Weighted clusters for a compass-type model on the J₁–J₂–J₃ square lattice, K = (1, 1, 1)

Spins 1/2 with Pauli matrices σ = (X, Y, Z) sit on the infinite J₁–J₂–J₃ square lattice. Its 2D cell has one site (A), and A(1,0) is A shifted by (1,0) cells. Each cell's six bonds form three symmetry classes:
class 1, K₁ = 1: x-bond A–A(1,0); y-bond A–A(0,1) (first neighbours, making a connected net)
class 2, K₂ = 1: x-bond A–A(1,1); y-bond A–A(1,−1) (second neighbours, making separate nets)
class 3, K₃ = 1: x-bond A–A(2,0); y-bond A–A(0,2) (third neighbours, making separate nets)
H = Σ K σᵞᵢσᵞⱼ counts each bond once. Here γ is the bond's own axis. Bound the ground-state energy per site, e.

Bounds are rounded outwards (lower ones down, upper ones up). Unless stated otherwise, gaps and percentages come from the printed numbers.

Let k₁, k₂, k₃ be the means of ⟨σᵞσᵞ⟩ over each class. Then e = 2k₁ + 2k₂ + 2k₃. A symmetry that permutes the bonds' axes permutes X, Y and Z with them, by a rotation that includes time reversal if the permutation is odd. A site's half of its bonds splits by axis into anticommuting sums, with norms (3, 3) at A. Their squares add, so e ≥ −√(3² + 3²) ≥ −4.2427.

Any state bounds e from above. These repeat a unit along the given cell vectors, perhaps with commuting or disjoint gates on top, so that interval arithmetic can evaluate them on the infinite lattice.
optimized unit | repeated by | e ≤
four unentangled spins | (2,−2) (1,1) | −2 + 10⁻⁶
four spins with 24 commuting gates exp(−iθSᶻSᶻ), one a bond, in local axes | (2,−2) (1,1) | −2.1696
one 16-site cluster | (4,0) (0,4) | −2.1081
one 12-site cluster joined by three 4-site gates | (4,0) (1,3) | −2.1405

For Anderson's cluster bound, spread one cell's total couplings, 2 for k₁, 2 for k₂ and 2 for k₃, over the matching terms in a cluster, to make an operator W. Averaged over its symmetry copies, ⟨W⟩ = e in the ground state, so e ≥ λ for its lowest eigenvalue λ. The weights can be tuned, and other terms added with weights that cancel over equivalent places, since neither changes that average. These are five of 38 clusters tried with tuned weights, each the best trade-off of bound and simplicity in its size range, except III, picked as a weaker contrast:
I, a class-3 square with two of its 29 neighbours: A, A(2,0), A(2,2), A(0,2), A(1,1), A(0,1)
II, a class-2 bond with six of its 16 neighbours: A, A(1,1), A(1,0), A(0,1), A(−1,0), A(2,1), A(0,−1), A(1,2)
III, a tetrahedron with four of its 21 neighbours: A, A(2,0), A(1,1), A(1,−1), A(0,1), A(0,−1), A(2,1), A(2,−1)
IV, a triangle with eight of its 20 neighbours: A, A(1,0), A(−1,0), A(0,1), A(0,−1), A(1,−1), A(−1,1), A(1,1), A(−1,−1), A(0,2), A(0,−2)
V, A with its twelve neighbours: A, A(1,0), A(−1,0), A(0,1), A(0,−1), A(1,1), A(1,−1), A(−1,1), A(−1,−1), A(2,0), A(−2,0), A(0,2), A(0,−2)

The table has certified lower bounds on e, with the number of free weights in brackets. The gap is from a row's best bound to the best trial state's energy, relative to that energy's magnitude, 2.1696.
cluster | sites | bonds by class | equal weights | tuned weights | added pair terms | added four-site terms | gap | seconds
I | 6 | 3+4+4 | −3.2399 | −2.7061 (8) | −2.6007 (27) | −2.5740 (102) | 19% | 0.3
II | 8 | 8+8+4 | −2.6873 | −2.5561 (8) | −2.4916 (24) | not run | 15% | 0.5
III | 8 | 8+4+6 | −2.8281 | −2.8252 (2) | −2.7413 (6) | −2.7307 (12) | 26% | 0.4
IV | 11 | 14+12+8 | −2.6477 | −2.4618 (15) | −2.4225 (60) | not run | 12% | 14
V | 13 | 16+16+10 | −2.5238 | −2.3968 (8) | −2.3566 (33) | not run | 8.6% | 38
On V, tuned weights close 36% of the gap from −2.5238 and added pair terms 11%. The 6 sites of I beat the 8 of III by 0.1567.

Number the sites of V from 1 to 13. Each row's terms share its weight evenly.
for | terms | equal weight | mean in a ground state of that W | tuned weight
k₁ | 1–2, 1–3, 1–4, 1–5 | 0.5 | −0.004 | 0.45
k₁ | 2–6, 3–9, 4–8, 5–7 | 0.5 | −0.166 | 0.58
k₁ | 2–7, 3–8, 4–6, 5–9 | 0.5 | −0.068 | 0.6
k₁ | 2–10, 3–11, 4–12, 5–13 | 0.5 | −0.251 | 0.37
k₂ | 1–6, 1–7, 1–8, 1–9 | 0.5 | −0.486 | 1.09
k₂ | 2–4, 2–5, 3–4, 3–5 | 0.5 | −0.587 | −0.01
k₂ | 6–10, 7–13, 8–12, 9–11 | 0.5 | −0.520 | 0.63
k₂ | 6–12, 7–10, 8–11, 9–13 | 0.5 | −0.668 | 0.29
k₃ | 1–10, 1–11, 1–12, 1–13 | 0.8 | −0.560 | 0.73
k₃ | 2–3, 4–5 | 0.4 | −0.718 | 0.01
k₃ | 6–7, 6–8, 7–9, 8–9 | 0.8 | −0.518 | 1.26
Equal weights let k₁ be −0.251 on 2–10 but −0.004 on the equivalent 1–2. Tuning gives these two terms the weights 0.093 and 0.11, and both means become −0.107 in a mixture of the tuned W's lowest states. With these rounded weights, interval Cholesky factorization proves W ≥ −2.3974, so e ≥ −2.3974. The table's −2.3968 comes from a separate certificate, with the weights tuned to seven decimals.

That optimum still tells apart operators that the lattice makes equivalent. Added terms equalize the sets (a), (b) and (c) in turn, each the best of up to four tried, using eight of the 25 further free weights.
set | added terms | mean just before its turn | weight
(a) | X₁X₇, X₁X₈, Y₁Y₆, Y₁Y₉ | 0.510 | −0.35
(a) | X₃X₅, X₂X₄, Y₃Y₄, Y₂Y₅ | 0.562 | 0.01
(a) | X₆X₁₀, X₉X₁₁, Y₈Y₁₂, Y₇Y₁₃ | 0.594 | 0.38
(a) | X₉X₁₃, X₆X₁₂, Y₇Y₁₀, Y₈Y₁₁ | 0.480 | −0.04
(b) | X₁X₄, X₁X₅, Y₁Y₂, Y₁Y₃ | 0.019 | −0.03
(b) | X₂X₆, X₃X₉, Y₅Y₇, Y₄Y₈ | 0.073 | 0.21
(b) | X₃X₈, X₂X₇, Y₄Y₆, Y₅Y₉ | −0.020 | −0.19
(b) | X₄X₁₂, X₅X₁₃, Y₂Y₁₀, Y₃Y₁₁ | 0.039 | 0.01
(c) | Z₁Z₁₀, Z₁Z₁₂, Z₁Z₁₁, Z₁Z₁₃ | −0.104 | 0.23
(c) | Z₂Z₃, Z₄Z₅ | −0.177 | 0
(c) | Z₆Z₇, Z₆Z₈, Z₇Z₉, Z₈Z₉ | −0.146 | −0.23
The eleven earlier weights are now 0.86, 0.41, 0.38, 0.35, 1.49, −0.01, 0.51, 0.01, 1.16, 0.02, 0.82. With this rounding, W ≥ −2.3650, so e ≥ −2.3650, a gain of 0.0324. With unrounded weights, the three steps bring 58%, 26% and 15% of the gain (99% in all, owing to rounding). The table's −2.3566 comes from a separate certificate, with all 33 free weights tuned to seven decimals.

The best lower bound is the table's entry for V with added pair terms, whose certificate isn't printed. So −2.3566 ≤ e ≤ −2.1696, which is 0.1696 to 0.3566 below the unentangled state's −2. Diagonalizing 14 sites with periods (3,−2) (1,4) gives an uncertified −1.8782, which the upper bound rules out for the infinite lattice.
uncertified mean | optimum of cluster V | best trial state | difference × coefficient in e
k₁ | −0.1073 | −0.0432 | 0.1282
k₂ | −0.5452 | −0.5262 | 0.0380
k₃ | −0.5259 | −0.5154 | 0.0210
The last column adds up to 0.1872, which differs from cluster V's gap of 0.1870 owing to rounding.

Retuning cluster IV, without added terms, at other values of K₂ gives these bounds, beside its uncertified means:
K₂ | e ≥ | k₁ | k₂ | k₃
0.25 | −1.6625 | −0.11 | −0.45 | −0.61
0.5 | −1.9108 | −0.11 | −0.53 | −0.58
0.75 | −2.1813 | −0.11 | −0.55 | −0.57
1.25 | −2.7485 | −0.10 | −0.58 | −0.55
1.5 | −3.0393 | −0.10 | −0.59 | −0.54
2 | −3.6296 | −0.09 | −0.59 | −0.53
Used as a trial state at another K₂, the original ground state has energy e + (2k₂)(K₂ − 1), which can't be below that row's bound. Since e ≤ −2.1696, K₂ = 2 gives k₂ ≥ (−3.6296 + 2.1696)/2 ≥ −0.730 and K₂ = 0.25 gives k₂ ≤ (−1.6625 + 2.1696)/(−1.5) ≤ −0.338.